A donor in a parabolic wire and a parallel magnetic field

The confinement has ω_x = 0.25 and ω_y = 1, and B = 0.5 lies along z. In effective atomic units and without spin, H = ½(p + A)² + 0.03125x² + ½y² − 1/r, with A = (−0.4y, 0.1x, 0). Enclose E, the lowest level with even parity under (x, y) → (−x, −y) and even parity under z → −z, in the 3D continuum.

Bounds, including intermediate ones, are rounded outwards (lower ones down, upper ones up), and each ε up to which W ≥ 0 is proved is rounded down. Gaps and percentages come from the printed numbers.

Expanded, H = H₀ − 1/r with H₀ = ½p² + 0.03625x² + 0.58y² + 0.1x p_y − 0.4y p_x. Its normal modes have Ω⁴ − 1.3125Ω² + 0.0625 = 0, or Ω = 0.22245 and 1.1238, and motion along z is free. So its spectrum in the sector starts at E₀ ≈ 0.6731.

By the diamagnetic inequality, 0.405(p + A)² − 1/r ≥ −0.5/0.81. The rest of H is at least 0.2765, so E ≥ −0.3408. Giving 0.4p² to the attraction puts its level n = 1 at −0.5/0.8. Then H₀ − 0.4p² has Ω⁴ − 0.3265Ω² + 0.000324 = 0, or Ω = 0.03155 and 0.5705, so it's at least 0.3010. Together, E ≥ −0.3240. From above, the trial function e^(−λr) with nℓ, m = 1s, 0 has ⟨H⟩ = 0.5λ² − λ + 0.61625/λ², and λ = 1.4 gives E ≤ −0.1055.

To prove E ≥ ε, show that H − ε has no negative eigenvalue. For a share t of the kinetic energy, write H − ε = [t(p² + λ²)/2 − 1/r] + W. The bracket is diagonal in the Sturmians, which are Coulomb functions with the common exponent λ and ⟨1/r⟩ = 1. Its entries are tλn − 1, with n = radial nodes + ℓ + 1, so only the first few are negative. If W ≥ 0, then W ≥ WP(PWP)⁻¹PW for any projector P (Aronszajn), and with P on a few Sturmians that leaves a finite matrix. For one function φ, with w = ⟨s, Wφ⟩ on each Sturmian s, the determinant changes sign, so that one negative eigenvalue is lifted, if ⟨φ, Wφ⟩ + Σw²/(tλn − 1) < 0. Sturmians left out of a table have w = 0.

Take t = 0.45, λ = 1.8 and ε = −0.241. Then H₀ − 0.225p² has Ω⁴ − 0.757875Ω² + 0.0142803 = 0, or Ω = 0.13905 and 0.85938, so it's at least 0.49921. That is at least ε + tλ²/2 = 0.488, so W ≥ 0. For the single Sturmian φ with nℓ, m = 1s, 0,
  Wφ = [0.99/r − 1.379 + 0.03625x² + 0.58y² + 0.1x p_y − 0.4y p_x]φ.
The table has each operator's element between s and φ at λ = 1. By scaling, w is their sum with the weights −1.379/1.8 ≈ −0.76611, 0.03625/1.8³ ≈ 0.0062157, 0.58/1.8³ ≈ 0.099451, 0.1/1.8 ≈ 0.055556 and −0.4/1.8 ≈ −0.22222, plus 0.99 for s = φ.
s (nℓ, m) | overlap | x² | y² | x p_y | y p_x | w | tλn − 1 | w²/(tλn − 1)
1s, 0 | 1 | 1 | 1 | 0 | 0 | 0.32956 | −0.19 | −0.57163
2s, 0 | −√2/2 | −3√2/2 | −3√2/2 | 0 | 0 | 0.31757 | 0.62 | 0.16266
3s, 0 | 0 | √3 | √3 | 0 | 0 | 0.18302 | 1.43 | 0.023424
3d, 2 | 0 | 3/2 | −3/2 | 1/2 | 1/2 | −0.22318 | 1.43 | 0.034832
3d, 0 | 0 | −√6/2 | −√6/2 | 0 | 0 | −0.12941 | 1.43 | 0.011711
3d, −2 | 0 | 3/2 | −3/2 | −1/2 | −1/2 | −0.056521 | 1.43 | 0.00223
4s, 0 | 0 | −1/2 | −1/2 | 0 | 0 | −0.052833 | 2.24 | 0.00125
4d, 2 | 0 | −√6/4 | √6/4 | 0 | 0 | 0.057095 | 2.24 | 0.00146
4d, 0 | 0 | 1/2 | 1/2 | 0 | 0 | 0.052833 | 2.24 | 0.00125
4d, −2 | 0 | −√6/4 | √6/4 | 0 | 0 | 0.057095 | 2.24 | 0.00146
The last column and ⟨φ, Wφ⟩ = 0.32956 add up to −0.0018 < 0. That lifts the bracket's only negative entry, so E ≥ −0.241.

A mixture φ = Σ c·s does better, at t = 0.69, λ = 1.3 and ε = −0.22. Then H₀ − 0.345p² has Ω⁴ − 0.46208Ω² + 0.0024900 = 0, or Ω = 0.073845 and 0.67574, so it's at least 0.37479. That covers ε + tλ²/2 = 0.36305. With ⟨X⟩ for ⟨s, Xφ⟩ at λ = 1.3,
  w = ⟨s, Wφ⟩ = 0.403·n·c − 0.625⟨1⟩ + 0.03625⟨x²⟩ + 0.58⟨y²⟩ + 0.1⟨x p_y⟩ − 0.4⟨y p_x⟩.
s (nℓ, m) | c | ⟨1⟩ | ⟨x²⟩ | ⟨y²⟩ | ⟨x p_y⟩ | ⟨y p_x⟩ | w | tλn − 1 | w²/(tλn − 1)
1s, 0 | 6 | 4.07146 | 1.76544 | 1.76544 | 0 | 0 | 0.96129 | −0.103 | −8.9716
2s, 0 | 1 | −1.72511 | −2.60716 | −2.60716 | 0 | 0 | 0.27753 | 0.794 | 0.097006
3s, 0 | 0 | −0.94211 | 0.27053 | 0.27053 | 0 | 0 | 0.75553 | 1.691 | 0.33757
3d, 2 | 0 | 0 | 1.6826 | −1.6826 | 1.7638 | 1.7638 | −1.4441 | 1.691 | 1.2332
3d, 0 | 0 | 0 | −1.37385 | −1.37385 | 0 | 0 | −0.84664 | 1.691 | 0.42389
3d, −2 | 0 | 0 | 1.68261 | −1.68261 | −1.76376 | −1.76376 | −0.38579 | 1.691 | 0.088015
4s, 0 | 0 | 0 | 1.53116 | 1.53116 | 0 | 0 | 0.94358 | 2.588 | 0.34403
4d, 2 | 0 | 0 | 0.69273 | −0.69273 | 0.66617 | 0.66617 | −0.57652 | 2.588 | 0.12843
4d, 0 | 0 | 0 | −0.56561 | −0.56561 | 0 | 0 | −0.34856 | 2.588 | 0.0469
4d, −2 | 0 | 0 | 0.69273 | −0.69273 | −0.66617 | −0.66617 | −0.17682 | 2.588 | 0.0121
5s, 0 | 0 | 0 | −0.71968 | −0.71968 | 0 | 0 | −0.44350 | 3.485 | 0.0564
5d, 2 | 0 | 0 | −0.73745 | 0.73745 | 0 | 0 | 0.40099 | 3.485 | 0.0461
5d, 0 | 0 | 0 | 0.60213 | 0.60213 | 0 | 0 | 0.37106 | 3.485 | 0.0395
5d, −2 | 0 | 0 | −0.73745 | 0.73745 | 0 | 0 | 0.40099 | 3.485 | 0.0461
Here Σ cw = 6.045 and the last column sums to −6.072. Their total is negative, so E ≥ −0.22.

Now P takes all Sturmians with n ≤ N. The upper bound is Rayleigh–Ritz's in the same shells, with its own λ, and both are checked in interval arithmetic.
N | functions | λ | t | lower | upper | gap/binding | seconds, given λ
1 | 1 | 1.7 | 0.49 | −0.233 | −0.105 | 0.15 | 0.01
2 | 2 | 2.3 | 0.3 | −0.231 | −0.138 | 0.11 | 0.01
3 | 6 | 1.8 | 0.437 | −0.2046 | −0.1884 | 0.019 | 0.02
5 | 19 | 2 | 0.366 | −0.1984 | −0.19601 | 0.0027 | 0.02
7 | 44 | 2.5 | 0.249 | −0.19712 | −0.19672 | 4.6e-4 | 0.03
10 | 110 | 3 | 0.179 | −0.196871 | −0.1968411 | 3.4e-5 | 0.1
14 | 280 | 2.5 | 0.249 | −0.19685016 | −0.19684947 | 7.9e-7 | 0.4
λ and t are only roughly tuned in each row, so a row can do worse than an earlier bound. With E₀ ≈ 0.673145601, the binding energy obeys 0.86999507 ≤ E₀ − E ≤ 0.86999577, and relative gaps use its lower end. The earlier lower bounds fall short of the best upper one by 17% (diamagnetic inequality), 15% (shared kinetic energy), 5.1% (one-function projection) and 2.7% (mixture).

Perturbation theory from −1/2 adds 0.61625 at first order, and −1.361 (ℓ = 0) and −1.078 (ℓ = 2) at second order. Its total, −2.32, is below the best lower bound by 244% of the binding energy.

Keeping only the lowest angular momenta, at N = 10 and the same λ, with t searched afresh:
max ℓ | its weight in ψ at N = 14 (uncertified) | lower | upper
0 | 0.9724 | −0.235 | −0.144
2 | 0.0261 | −0.2013 | −0.1924
4 | 0.0014 | −0.19753 | −0.19639
6 | 1.0e-4 | −0.19696 | −0.196795

At N = 10 and λ = 3, a small t leaves more Sturmians with tλn < 1, and a large t makes W ≥ 0 fail sooner:
t | 1/(tλ) | W ≥ 0 is proved up to ε = | lower
0.02 | 16.7 | 0.5763 | none found
0.04 | 8.33 | 0.4795 | −0.19750
0.1 | 3.33 | 0.1886 | −0.196924
0.179 | 1.86 | −0.1956 | −0.196871
0.35 | 0.952 | −1.0323 | −1.033

The best Ritz function's moments (uncertified), with the first trial's in brackets, are ⟨1/r⟩ ≈ 1.27 (1.40), ⟨x²⟩ ≈ 0.594 (0.510), ⟨y²⟩ ≈ 0.347 (0.510), ⟨z²⟩ ≈ 0.689 (0.510) and ⟨L_z⟩ ≈ 0.0200 (0).

Other levels, bounded the same way:
sector | level | lower | upper | level − E ≥ | ≤
even m, odd in z | 1 | 0.4107 | 0.4138 | 0.6075 | 0.6107
odd m, even in z | 1 | 0.47969 | 0.47984 | 0.67653 | 0.67670

The sector's lowest level of H + gy² is concave in g, and its slope is the mean ⟨y²⟩. So the chords between lower bounds at ±g and E ≤ −0.19684947 enclose that mean.
g | lower at g | lower at −g | mean ≥ | ≤
0.009 | −0.19373895 | −0.19998020 | 0.3456 | 0.3479
0.0009 | −0.19653821 | −0.19716242 | 0.3458 | 0.3478
0.00009 | −0.19681896 | −0.19688148 | 0.339 | 0.356